Weighted clusters for a Kitaev–Γ-type model on the hyperhoneycomb lattice, K = (1, 1), Γ = −0.3

Spins 1/2 with Pauli matrices σ = (X, Y, Z) sit on the infinite hyperhoneycomb lattice (the three-coordinated net (10,3)-b). Its 3D cell has four sites (A1 to A4), and A4(1,0,−1) is A4 shifted by (1,0,−1) cells. Each cell's six bonds form two symmetry classes:
class 1, K₁ = 1: x-bonds A1–A4, A2–A3 (making dimers)
class 2, K₂ = 1: y-bonds A1–A2, A3–A4(1,0,−1); z-bonds A1–A2(0,1,0), A3–A4(0,0,−1) (making chains)
H = Σ K σᵞᵢσᵞⱼ + Γ Σ (σᵅᵢσᵝⱼ + σᵝᵢσᵅⱼ) counts each bond once, with Γ = −0.3. Here γ is the bond's own axis, and α and β are the other two. Bound the ground-state energy per site, e.

Bounds are rounded outwards (lower ones down, upper ones up). Gaps and percentages come from the printed numbers.

Let k₁, k₂ be the means of ⟨σᵞσᵞ⟩ over each class and g₁, g₂ those of ⟨σᵅσᵝ + σᵝσᵅ⟩ over each class. Then e = 0.5 k₁ + k₂ − 0.15 g₁ − 0.3 g₂. A symmetry that permutes the bonds' axes permutes X, Y and Z with them, by a rotation that includes time reversal if the permutation is odd. One bond is diagonal in Bell states, with levels −1, −1, 1.6, 0.4. Term by term, e ≥ −(3/2) × 1 = −1.5000.

Any state bounds e from above. These repeat a unit along the given cell vectors, perhaps with commuting or disjoint gates on top, so that interval arithmetic can evaluate them on the infinite lattice.
optimized unit | repeated by | e ≤
twelve unentangled spins | (1,2,0) (1,−1,0) (0,1,−1) | −0.7604
twelve spins with 18 commuting gates exp(−iθSᶻSᶻ), one a bond, in local axes | (1,2,0) (1,−1,0) (0,1,−1) | −0.8471
one 12-site cluster | (1,2,−1) (1,0,0) (0,1,1) | −0.8346
one 16-site cluster joined by two 4-site, two 3-site and one 2-site gate | (2,0,0) (1,1,−1) (0,2,0) | −0.8607

For Anderson's cluster bound, spread one cell's total couplings, 2 for k₁, 4 for k₂, −0.6 for g₁ and −1.2 for g₂, over the matching terms in a cluster, to make an operator W. Averaged over its symmetry copies, ⟨W⟩ = 4e in the ground state, so e ≥ λ/4 for its lowest eigenvalue λ. The weights can be tuned, and other terms added with weights that cancel over equivalent places, since neither changes that average. These are four of 26 clusters tried with tuned weights, each the best trade-off of bound and simplicity in its size range, except II, picked as a weaker contrast:
I, a class-2 bond with its four neighbours: A1, A2, A3, A4, A1(0,−1,0), A2(0,1,0)
II, a class-1 bond with its four neighbours: A1, A4, A2, A2(0,1,0), A3(0,0,1), A3(−1,0,1)
III, A1 with its three neighbours and four further sites: A1, A4, A2, A2(0,1,0), A3, A3(0,1,0), A1(0,1,0), A1(0,−1,0)
IV, A1 with its three neighbours and six further sites: A1, A4, A2, A2(0,1,0), A3, A3(0,1,0), A3(0,0,1), A3(−1,0,1), A1(0,1,0), A1(0,−1,0)

The table has certified lower bounds on e, with the number of free weights in brackets. The gap is from a row's best bound to the best trial state's energy, relative to that energy's magnitude, 0.8607.
cluster | sites | bonds by class | equal weights | tuned weights | added pair terms | added four-site terms | gap | seconds
I | 6 | 2+3 | −1.0189 | −0.9666 (2) | −0.9477 (27) | not run | 10% | 0.3
II | 6 | 1+4 | −0.9764 | none free | −0.9761 (3) | none free | 13% | 0.1
III | 8 | 3+4 | −1.0156 | −0.9516 (4) | −0.9373 (66) | not run | 8.9% | 4
IV | 10 | 3+6 | −0.9743 | −0.9373 (6) | not run | not run | 8.9% | 5
On III, tuned weights close 41% of the gap from −1.0156 and added pair terms 9.2%.

Number the sites of IV from 1 to 10. Each row's terms share its weight evenly.
for | terms | equal weight | mean in a ground state of that W | tuned weight
k₁ | 1–2 | 2/3 | −0.347 | 1.1
k₁ | 3–5, 4–6 | 4/3 | −0.647 | 0.9
k₂ | 1–3, 1–4 | 4/3 | −0.381 | 2.22
k₂ | 2–7, 2–8 | 4/3 | −0.639 | 0.89
k₂ | 3–10, 4–9 | 4/3 | −0.608 | 0.89
g₁ | 1–2 | −0.2 | 0.493 | −0.26
g₁ | 3–5, 4–6 | −0.4 | 0.277 | −0.34
g₂ | 1–3, 1–4 | −0.4 | 0.466 | −0.52
g₂ | 2–7, 2–8 | −0.4 | 0.284 | −0.34
g₂ | 3–10, 4–9 | −0.4 | 0.309 | −0.34
Equal weights let k₂ be −0.639 on 2–7 but −0.381 on the equivalent 1–3. Tuning gives these two terms the weights 0.45 and 1.1, and both means become −0.517 in a mixture of the tuned W's lowest states. With these rounded weights, interval Cholesky factorization proves W ≥ −3.7493, so e ≥ −0.9374. The table's −0.9373 comes from a separate certificate, with the weights tuned to seven decimals.

The best lower bound is the table's entry for III with added pair terms, whose certificate isn't printed. So −0.9373 ≤ e ≤ −0.8607, which is 0.1003 to 0.1769 below the unentangled state's −0.7604. Diagonalizing 16 sites with periods (1,1,1) (1,1,−1) (1,−1,0) gives an uncertified −0.8778.
uncertified mean | optimum of cluster III | best trial state | difference × coefficient in e
k₁ | −0.5614 | −0.5054 | 0.0280
k₂ | −0.5016 | −0.4507 | 0.0509
g₁ | 0.2770 | 0.3306 | −0.0080
g₂ | 0.3780 | 0.3591 | 0.0057
The last column adds up to 0.0766, which is cluster III's gap.

Retuning cluster III, without added terms, at other values of Γ gives these bounds, beside its uncertified means:
Γ | e ≥ | k₁ | k₂ | g₁ | g₂
−0.9 | −1.4027 | −0.38 | −0.36 | 0.62 | 0.64
−0.7 | −1.2248 | −0.45 | −0.42 | 0.53 | 0.57
−0.5 | −1.0722 | −0.52 | −0.47 | 0.41 | 0.49
−0.1 | −0.8733 | −0.63 | −0.53 | 0.09 | 0.23
0.1 | −0.8733 | −0.63 | −0.53 | −0.09 | −0.23
0.5 | −1.0722 | −0.52 | −0.47 | −0.41 | −0.49
Used as a trial state at another Γ, the original ground state has energy e + (0.5 g₁ + g₂)(Γ + 0.3), which can't be below that row's bound. Since e ≤ −0.8607, Γ = 0.1 gives 0.5 g₁ + g₂ ≥ (−0.8733 + 0.8607)/0.4 ≥ −0.032 and Γ = −0.9 gives 0.5 g₁ + g₂ ≤ (−1.4027 + 0.8607)/(−0.6) ≤ 0.904.